A moment hierarchy for spins 1 on a polyhedron of 8 triangles, 6 quadrilaterals and 3 hexagons

All 18 sites have spin s = 1. H = Σ J Sᵢ·Sⱼ over 33 bonds:
J = 1 on the path 1–2–…–18, 1–5, 1–6, 2–4, 2–14, 3–9, 4–8, 5–8, 6–12, 7–9, 10–15, 10–16, 11–18, 12–18, 13–17, 14–17, 16–18
It has 3.9×10⁸ states and 6 site symmetries. Enclose its ground-state energy E₀.

Bounds are rounded outwards (lower ones down, upper ones up). Gaps and percentages come from the printed bounds.

Luttinger–Tisza. As a matrix, J + diag(μ) ⪰ 0 for μ = 2 on {1,3,4,5,7,8,11,13,15,16,17,18} and 3 on {2,6,9,10,12,14}. Then H + ½Σ μSᵢ² is a sum of squares, and E₀ ≥ −½Σ μ s(s+1) = −½(12×2×2 + 6×3×2) ≥ −42.000. With s² instead, unentangled states have ⟨H⟩ ≥ −21.000.

Or split H into solvable pieces and their symmetry images, and add up the minima. S(A) sums the spins on the sites A:
  0.5 S(1,5,6)² ≥ 0; likewise S(2,3,4)², S(7,8,9)², S(10,15,16)², S(11,12,18)² and S(13,14,17)²
  0.5 S₂·S(1,14) ≥ −0.5×1×(2 + 1) = −1.5; likewise S₆·S(7,12), S₉·S(3,10), S₁₀·S(9,11), S₁₂·S(6,13) and S₁₄·S(2,15)
  0.5 S(4,5,8)² ≥ 0; likewise S(16,17,18)²
  0.5 S₁·S₂ ≥ −0.5×1×(1 + 1) = −1; likewise S₃·S₉, S₆·S₇, S₁₀·S₁₁, S₁₂·S₁₃ and S₁₄·S₁₅
Pairs in several pieces get their full J: 2×0.5 = 1 on 1–2, 2–14 (and pairs equivalent by symmetry). Subtract the squares' s(s+1) terms, 12×2 = 24. So E₀ ≥ −6×1.5 − 6×1 − 24 = −39. Luttinger–Tisza's optimum would make 0.5 S₂·S(1,14) ≈ −2.00, below its minimum.

Singlets on 1–5, 2–4, 3–9, 6–12, 7–8, 10–16, 11–18, 13–17, 14–15 give E₀ ≤ −9×2 = −18.

Matrix-product states of spin 0 keeping 10, 30, 100 and 300 multiplets (12 s) certify E₀ ≤ −27.625, −28.130, −28.204 and −28.206. From below, minimize ⟨H⟩ over moments that obey ⟨O†O⟩ ≥ 0 for O in a growing span of operators, and two commutator conditions that any ground state meets. Quadratics are Sᵢ·Sⱼ, Sᵢ×Sⱼ and the symmetric traceless tensors SᵢᵃSⱼᵇ (also with i = j). Gaps are relative to the best trial energy, −28.206:
  the identity and the 18 spins, which is Luttinger–Tisza with the best μ (30 moments, <0.1 s): E₀ ≥ −42.000, gap 49%
  + quadratics on the 33 bonds (399 moments, 0.2 s): E₀ ≥ −30.448, gap 7.9%
  + quadratics on 87 pairs within distance 2 (1520 moments, 3 s): E₀ ≥ −29.999, gap 6.4%
  + quadratics on all 153 pairs (2052 moments, 7 s): E₀ ≥ −29.804, gap 5.7%
  + ⟨[H, Sᵢ·Sⱼ×Sₖ]⟩ = 0 (2052 moments, 9 s): E₀ ≥ −29.748, gap 5.5%
  + ⟨[O†, [H, O]]⟩ ≥ 0 (2052 moments, 24 s): E₀ ≥ −29.529, gap 4.7%
So −1.6405 ≤ E₀/18 ≤ −1.5670. Entanglement gains at least −21 + 28.206 = 7.206, and the enclosure's width, 1.323, is 18% of that.

The quadratics gain 12.196 in reaching −29.804. That bound falls to −30.796 (8% of the gain lost) without Sᵢ·Sⱼ, falls to −35.545 (47% of the gain lost) without Sᵢ×Sⱼ and falls to −29.875 (under 1% of the gain lost) without the tensors.

Uncertified mean ⟨Sᵢ·Sⱼ⟩ in the last relaxation (trial state in brackets), for 51 of the 153 pairs:
  distance 1: −1.397 (−1.420) on 6 pairs like 1–2, −0.890 (−0.699) on 6 pairs like 1–5, −0.661 (−0.638) on 6 pairs like 1–6, −0.632 (−0.633) on 6 pairs like 2–4, −1.098 (−1.050) on 3 pairs like 2–14, −0.792 (−0.786) on 6 pairs like 4–5
  distance 2: 0.415 (0.447) on 6 pairs like 1–3
  distance 3: −0.459 (−0.445) on 6 pairs like 1–9
  distance 4: 0.386 (0.405) on 6 pairs like 1–10
The pieces' gap of 38% arises as the trial state's unrounded correlations give 0.5 S(1,5,6)² ≈ 1.0 against 0, 0.5 S₂·S(1,14) ≈ −1.24 against −1.5, 0.5 S(4,5,8)² ≈ 0.64 against 0 and 0.5 S₁·S₂ ≈ −0.71 against −1.

With ⟨H⟩ at most the trial energy, quadratics and commutators certify that in any ground state ⟨Sᵢ·Sⱼ⟩, averaged over the 6 pairs like 2–4, is in [−1.159, 0.016], which leaves its sign open. Likewise S(S+1) ≤ 9.3, so the total spin is at most 2.